Magnetization curves of an Ising model on the garnet lattice, with J₁, J₂ and J₃

The infinite garnet lattice has sites (0,2,−3), (−1,0,−2), (3,0,−2), (0,−2,−1), (2,−3,0), (−2,−1,0), (2,1,0), (−2,3,0), (0,2,1), (−3,0,2), (1,0,2), (0,−2,3), repeated with periods (4,4,4), (4,−4,4) and (−4,4,4), with metric R² = x² + y² + z². Each site has a spin σ = ±1, and H = Σ J σᵢσⱼ, counting each pair once, with couplings labelled by symmetry class.

class | R² | example | pairs per site
1 | 6 | (2,1,0) to (0,2,1) | 2
2 | 14 | (−2,−1,0) to (0,2,1) | 4
3 | 16 | (2,−3,0) to (2,1,0) | 1

Bound the least energy per site E₀ at each magnetization M from 0 to 1, for (J₁, J₂, J₃) = (4, −1, 1), (3, −1, −1) and (20, 7, 3).

With spatial averages M = ⟨σ⟩ and C = ⟨σᵢσⱼ⟩, the energy per site is E = 2J₁C₁ + 4J₂C₂ + J₃C₃. An inequality that holds in every state of a small cluster can be averaged over all the cluster's symmetry images. That makes it a linear constraint on these moments in any configuration, periodic or not. Below, a, b, c, … are the values on a cluster's sites, in order, and brackets give the classes of their pairs. Coexisting domains of two structures attain the chord between their points (M, E). Kanamori's method proves a chord to be E₀ by writing E minus the chord as a sum of nonnegative terms.

For (4, −1, 1), E = 8C₁ − 4C₂ + C₃. A search of periodic cells suggests these structures, with moments (M, C₁, C₂, C₃):
I: σ = −1 only at (3,0,−2), (−2,−1,0), (2,5,0), (0,2,1), (1,0,2), (0,−2,3), with periods (4,4,4), (4,−4,4), (−4,4,4) (12-site cell); (0, −1/3, 1/3, −1); E = −5
II: σ = −1 only where 3x + y ≡ 1, 3 mod 8 (12-site cell); (1/3, −1/3, 1/3, −1/3); E = −13/3
III: σ = +1 everywhere; (1, 1, 1, 1); E = 5

On the pair a (2,−3,0), b (2,1,0) [in class 3], L₁ = ⟨(1−a)(1−b)⟩ = 1 − 2M + C₃ ≥ 0.
On the triangle a (−2,−1,0), b (0,2,1), c (1,0,2) [bc in class 1; ab, ac in 2], ⟨(b+c−a)²⟩ = 3 + 2C₁ − 4C₂ ≥ 1, as the sum is odd, so L₂ = 1 + C₁ − 2C₂ ≥ 0.
On (2,1,0), (0,2,1), (1,0,2) [all pairs in class 1], (a+b+c)² ≥ 1 gives L₃ = 1 + 3C₁ ≥ 0.
Chord I–II is exact, as E − (2M − 5) = L₁ + 2L₂ + 2L₃ ≥ 0.
On (2,1,0), (0,2,1) [in class 1], L₄ = ⟨(1−a)(1−b)⟩ = 1 − 2M + C₁ ≥ 0.
Chord II–III is exact, as E − (14M − 9) = L₁ + 2L₂ + 6L₄ ≥ 0.

So in a field, with energy E − hM, M = 0 for 0 < h < 2, M = 1/3 for 2 < h < 14 and M = 1 for h > 14. A linear program at fixed M also bounds E₀, starting from the range that the one-site moment leaves each term alone (Fréchet's inequalities). The table gives its bound at the M of I and II as larger clusters are admitted, and the worst gap there, relative to the 5 by which I beats a random arrangement with the same M, which has E = 0.

M | 0 | 1/3 | gap
each term alone (Fréchet) | −13 | −7 | 160%
plus L on ≤ 3 sites | −5 | −13/3 | 0

For (3, −1, −1), E = 6C₁ − 4C₂ − C₃. The candidates are:
IV: σ = +1 only at (1,0,−6), (0,2,−3), (3,0,−2), (−2,−1,0), (2,5,0), (0,2,1), (0,−2,3), (−2,1,4), (2,3,4), (3,0,6), (0,−2,7), (1,0,10), with periods (8,0,0), (0,8,0), (4,4,12) (36-site cell); (−1/3, −1/3, 1/3, −1/9); E = −29/9
V: σ = −1 only at (1,0,−6), (0,2,−3), (3,0,−2), (−2,−1,0), (2,5,0), (0,2,1), (0,−2,3), (−2,1,4), (2,3,4), (3,0,6), (0,−2,7), (1,0,10), with periods (8,0,0), (0,8,0), (4,4,12) (36-site cell); (1/3, −1/3, 1/3, −1/9); E = −29/9
III: M = 1, E = 1

On a (−1,0,−2), b (−2,−1,0), c (2,1,0), d (−2,3,0), e (0,2,1), f (−3,0,2), g (1,0,2), add these lines, whose means follow the arrows:
  2(bf + de) + ab + cg + eg → 7C₁
  −(ad + ae + bg) − 2(be + df + ef) → −9C₂
  −fg − 2bd → −3C₃
  af − cd → 0, in a further class 4′, with R² = 20
Over 2⁷ states the least sum is −5, so L₅ = 5 + 7C₁ − 9C₂ − 3C₃ ≥ 0.
Chord IV–V is exact, as E + 29/9 = (1/2)L₂ + (19/18)L₃ + (1/3)L₅ ≥ 0.
Chord V–III is exact, as E − ((19/3)M − 16/3) = (1/2)L₂ + (19/6)L₄ + (1/3)L₅ ≥ 0.
So M = 1/3 for 0 < h < 19/3 and M = 1 for h > 19/3. At M = 1/3 the linear program's bound, with Fréchet's inequalities always kept, drops from −29/9 to −89/27 without L₂ and −13/3 without L₅. No other single L matters there.

For (20, 7, 3), E = 40C₁ + 28C₂ + 3C₃. The candidates are:
VI: σ = −1 only at (1,0,−6), (0,−2,−5), (0,2,−3), (3,0,−2), (0,−2,−1), (4,2,−1), (0,2,1), (1,0,2), (5,0,2), (−1,4,2), (3,4,2), (2,−1,4), (−2,5,4), (−1,0,6), (3,0,6), (1,4,6), (0,2,9), (1,0,10), with periods (8,0,0), (0,8,0), (4,4,12) (36-site cell); (0, −1/3, −1/3, 1/9); E = −67/3
VII: σ = −1 only at (1,0,−6), (−1,0,−2), (3,0,−2), (1,4,−2), (0,−2,−1), (4,−2,1), (0,2,1), (5,0,2), (3,4,2), (0,−2,3), (4,2,3), (0,2,5), (−1,0,6), (3,0,6), (1,4,6), (1,0,10), with periods (8,0,0), (0,8,0), (4,4,12) (36-site cell); (1/9, −1/3, −1/3, 1/3); E = −65/3
VIII: σ = −1 only where z ≡ 1 mod 2 (12-site cell); (1/3, −1/3, −1/3, 1); E = −59/3
IX: σ = −1 only at (0,2,−7), (0,−2,−5), (3,0,−2), (5,4,−2), (0,2,1), (0,−2,3), (4,2,3), (4,−2,5), (2,1,8), (−2,3,8), (0,−2,11), (0,2,13), with periods (8,0,0), (0,8,0), (4,4,20) (60-site cell); (3/5, 1/5, 1/5, 1/5); E = 71/5
III: M = 1, E = 71

On the sites of L₂, (a+b+c)² ≥ 1 gives L₆ = 1 + C₁ + 2C₂ ≥ 0.
On a cluster of 13 sites, optimized weights (not listed), checked on all 2¹³ states, give L₇ = 11 − 10M + 14C₁ + 20C₂ + 5C₃ ≥ 0.
Chord VI–VII is not proved: E − (6M − 337/15) = (118/15)L₃ + 8L₆ + (3/5)L₇ ≥ 0 falls 2/15 short.
On a (2,−1,−4), b (0,2,−3), c (−1,0,−2), d (3,0,−2), e (1,4,−2), f (0,−2,−1), g (−4,2,−1), k (2,−3,0), l (−2,−1,0), m (2,1,0), o (−2,3,0), p (4,−2,1), r (0,2,1), s (−1,−4,2), t (−3,0,2), u (1,0,2), v (0,−2,3), w (−2,1,4), add:
  −4(a + b + d + e + g + k + o + p + s + t + v + w) − 16(c + f + l + m + r + u) → −144M
  15(cf + cl + fl + mr + mu + ru) + 8(bc + dm + fk + lt + or + uv) + 2(ad + be + go + kp + sv + tw) → 150C₁
  16(cm + cr + fm + fu + lr + lu) + 6(bd + bm + bo + co + df + dk + ku + kv + lv + ot + rt + tv) + 4(ab + ac + dp + eo + er + fs + gl + gt + ks + mp + uw + vw) + 2(af + cg + em + ls + pu + rw) → 228C₂
  8(br + cd + fv + km + lo + tu) → 48C₃
  8(cu + fr + lm) − 4(ak + bg + de + ow + pv + st) → 0, in a further class 4, with R² = 20
Over 2¹⁸ states the least sum is −126, so L₈ = 21 − 24M + 25C₁ + 38C₂ + 8C₃ ≥ 0.
Chord VII–VIII is exact, as E − (9M − 68/3) = (95/12)L₃ + (55/8)L₆ + (3/8)L₈ ≥ 0.
On (−2,−1,0), (0,2,1) [in class 2], L₉ = ⟨(1−a)(1−b)⟩ = 1 − 2M + C₂ ≥ 0.
On a (3,0,−2), b (0,−2,−1), c (2,−3,0), d (2,1,0), e (4,−2,1), f (0,2,1), g (1,0,2), k (5,0,2), l (4,2,3), m (2,−1,4), add:
  −2(b + f + l) − 3(a + m) − 7(c + d + g + k) − 8e → −48M
  2(ce + dg + ek) + ad + bc + df + fg + gm + kl → 12C₁
  2(ae + cg + de + dk + eg + em) + ab + ac + bd + gl + km + lm → 18C₂
  2(cd + gk) → 4C₃
  2ck − (af + fm) → 0, in a further class 5, with R² = 22
  cf + fk − (al + bm) → 0, in a further class 6, with R² = 30
Over 2¹⁰ states the least sum is −22, so L₁₀ = 11 − 24M + 6C₁ + 9C₂ + 2C₃ ≥ 0.
Chord VIII–IX is exact, as E − (127M − 62) = 31L₄ + (29/2)L₉ + (3/2)L₁₀ ≥ 0.
Chord IX–III is exact, as E − (142M − 71) = 3L₁ + 40L₄ + 28L₉ ≥ 0.
So M = 1/3 for 9 < h < 127, M = 3/5 for 127 < h < 142 and M = 1 for h > 142. This leaves out the structures next to an unproved chord.

The searches whose results were kept took 3 s.